How many s, p, d, f and g electrons does Pa¹⁸⁺ have?

The protactinium ion Pa¹⁸⁺ has 73 electrons and a fixed nucleus, with H = Σᵢ(−½∇ᵢ² − 91/rᵢ) + W (continuum, nonrelativistic, atomic units), where W sums 1/rᵢⱼ over 2628 pairs. Let n count the electrons with orbital angular momentum l. Bound ⟨n⟩ in an exact ground state, of energy E.

Bounds are rounded outwards (lower ones down, upper ones up). The gap and percentages come from the printed numbers.

The Hartree–Fock determinant [Xe] 4f¹⁴ 5d⁵ ⁶S gives E ≤ −24902. So for any number t, a lower bound L on H + tn gives, in the ground state, t⟨n⟩ ≥ L − E ≥ L + 24902. Smearing the 73 electrons to Gaussians of width s lowers their repulsion, and their difference from a screening charge (charges q shaped like exp(−r²/a²)) has a positive Coulomb energy. Dropping that square gives Onsager's inequality W ≥ Σᵢu(rᵢ) − D, with u(r) = maxₛ[Σq erf(r/√(a² + s²))/r − 1/(√(2π)s)] and D = ΣΣqq′/√(π(a² + a′²)). That leaves independent electrons, whose lowest levels we add up. At t = 0, (q, a) = (3.4, 0.022), (13.8, 0.079), (32.4, 0.24), (23.1, 0.56) gives D ≤ 8634.90 (the unrounded sum of self-energies near 210, 962, 1745, 380 and cross terms near 646, 516, 158, 1997, 636, 1386). At a few radii, with one term for each Gaussian and the smeared electron's self-energy last, adding the terms as rounded:

r | best s | u(r) | screened charge 91 − ru
0.01 | 0.012 | 145 + 194 + 152 + 47 − 33 = 505 | 86.0
0.03 | 0.017 | 99 + 184 + 151 + 46 − 23 = 457 | 77.3
0.1 | 0.036 | 34.0 + 123.7 + 142.5 + 46.0 − 11.1 = 335.1 | 57.5
0.3 | 0.084 | 11.3 + 46.0 + 97.7 + 42.1 − 4.7 = 192.4 | 33.3
1 | 0.34 | 3.40 + 13.80 + 32.38 + 22.39 − 1.17 = 70.80 | 20.2

Lower bounds on the filled levels of −½∇² − 91/r + u are 1s² −3651.43, 2s² −647.96, 2p⁶ −628.82, 3s² −174.83, 3p⁶ −165.13, 3d¹⁰ −146.54, 4s² −54.68, 4p⁶ −50.13, 4d¹⁰ −41.51, 4f¹⁴ −29.61, 5s² −21.89, 5p⁶ −20.01, 5d⁵ −16.63, so E ≥ −16664.31 − 8634.90 ≥ −25300. That gap, 398 or 1.6% of the upper bound's size, gets divided by t, so t can't be small, while a large t distorts the atom.

The term tn shifts every level of one l by t, so t > 0 bounds the count from below and t < 0 from above. Each time the screening is refitted and the levels are refilled. An l that the determinant leaves empty is only lowered. The table has the best t tried from a round series, and, if that gives information, a smaller and a larger one.

l | t | L | count
s | 100 | −24612 | ≥ 2.9
s | 200 | −24084 | ≥ 4.0
s | 500 | −22884 | ≥ 4.0
s | −20 | −25561 | ≤ 33.0
s | −50 | −26226 | ≤ 26.5
s | −100 | −28007 | ≤ 31.1
p | 70 | −24196 | ≥ 10.0
p | 150 | −23236 | ≥ 11.1
p | 300 | −22250 | ≥ 8.8
p | −20 | −25860 | ≤ 47.9
p | −50 | −26957 | ≤ 41.1
p | −100 | −29477 | ≤ 45.8
d | 70 | −24253 | ≥ 9.2
d | 150 | −23460 | ≥ 9.6
d | 300 | −23325 | ≥ 5.2
d | −20 | −25906 | ≤ 50.2
d | −50 | −27149 | ≤ 45.0
d | −100 | −29734 | ≤ 48.4
f | 3000 | −24982 | ≥ −0.1 (no information)
f | −20 | −25752 | ≤ 42.5
f | −50 | −26670 | ≤ 35.4
f | −100 | −28847 | ≤ 39.5
g | −15 | −25354 | ≤ 30.2
g | −30 | −25574 | ≤ 22.4
g | −70 | −26760 | ≤ 26.6

With the s levels lowered by 50, (q, a) = (4.2, 0.025), (16.9, 0.093), (34.8, 0.29), (14.6, 2.5) gives D ≤ 7150.77 and, per electron, the lower bounds 1s² −3730.02, 2s² −724.58, 2p⁶ −655.52, 3s² −249.94, 3p⁶ −190.32, 3d¹⁰ −171.97, 4s² −125.89, 5s² −87.09, 4p⁶ −71.39, 6s² −71.07, 4d¹⁰ −62.97, 7s² −62.97, 8s² −58.49, 9s² −55.89, 10s² −54.32, 11s² −53.31, 12s² −52.63, 13s² −52.14, 14s² −51.78, 4f⁷ −51.65, so H + tn ≥ −19074.57 − 7150.77 ≥ −26226. Compared with t = 0, the filling has 2 more in 6s, 2 more in 7s, 2 more in 8s, 2 more in 9s, 2 more in 10s, 2 more in 11s, 2 more in 12s, 2 more in 13s and 2 more in 14s, with 7 fewer in 4f, 6 fewer in 5p and 5 fewer in 5d. Hence the s count is ≤ (−26226 + 24902)/(−50) ≤ 26.5.

With the d levels raised by 150, (q, a) = (2.9, 0.02), (9.7, 0.066), (28, 0.19), (32, 0.6) gives D ≤ 7888.14 and, per electron, the lower bounds 1s² −3669.66, 2s² −665.73, 2p⁶ −647.04, 3s² −188.36, 3p⁶ −178.99, 4s² −63.81, 4p⁶ −59.34, 4f¹⁴ −39.34, 5s² −25.35, 5p⁶ −23.35, 5f¹⁴ −15.06, 6s² −12.85, 6p⁶ −11.98, 3d³ −11.32, so H + tn ≥ −15571.28 − 7888.14 ≥ −23460. Compared with t = 0, the filling has 14 more in 5f, 2 more in 6s and 6 more in 6p, with 7 fewer in 3d, 10 fewer in 4d and 5 fewer in 5d. Hence the d count is ≥ (−23460 + 24902)/150 ≥ 9.6.

With the f levels lowered by 50, (q, a) = (4, 0.024), (13.7, 0.088), (29.5, 0.23), (24.8, 0.78) gives D ≤ 7693.43 and, per electron, the lower bounds 1s² −3674.23, 2s² −667.84, 2p⁶ −649.27, 3s² −190.83, 3p⁶ −181.32, 3d¹⁰ −163.27, 4f¹⁴ −92.65, 5f¹⁴ −67.84, 4s² −67.24, 4p⁶ −62.74, 6f⁹ −59.62, so H + tn ≥ −18976.40 − 7693.43 ≥ −26670. Compared with t = 0, the filling has 14 more in 5f and 9 more in 6f, with 10 fewer in 4d, 2 fewer in 5s, 6 fewer in 5p and 5 fewer in 5d. Hence the f count is ≤ (−26670 + 24902)/(−50) ≤ 35.4.

Taking the best rows, and that each count lies between 0 and 73:

l | determinant | certified
s | 2 + 2 + 2 + 2 + 2 | 4.0 to 26.5
p | 6 + 6 + 6 + 6 | 11.1 to 41.1
d | 10 + 10 + 5 | 9.6 to 45.0
f | 14 | 0.0 to 35.4
g | 0 | 0.0 to 22.4

The lower bounds account for 24.7 of the 73 electrons, or 34%. The table shows a positive mean count for s, p and d, and leaves that open for f and g.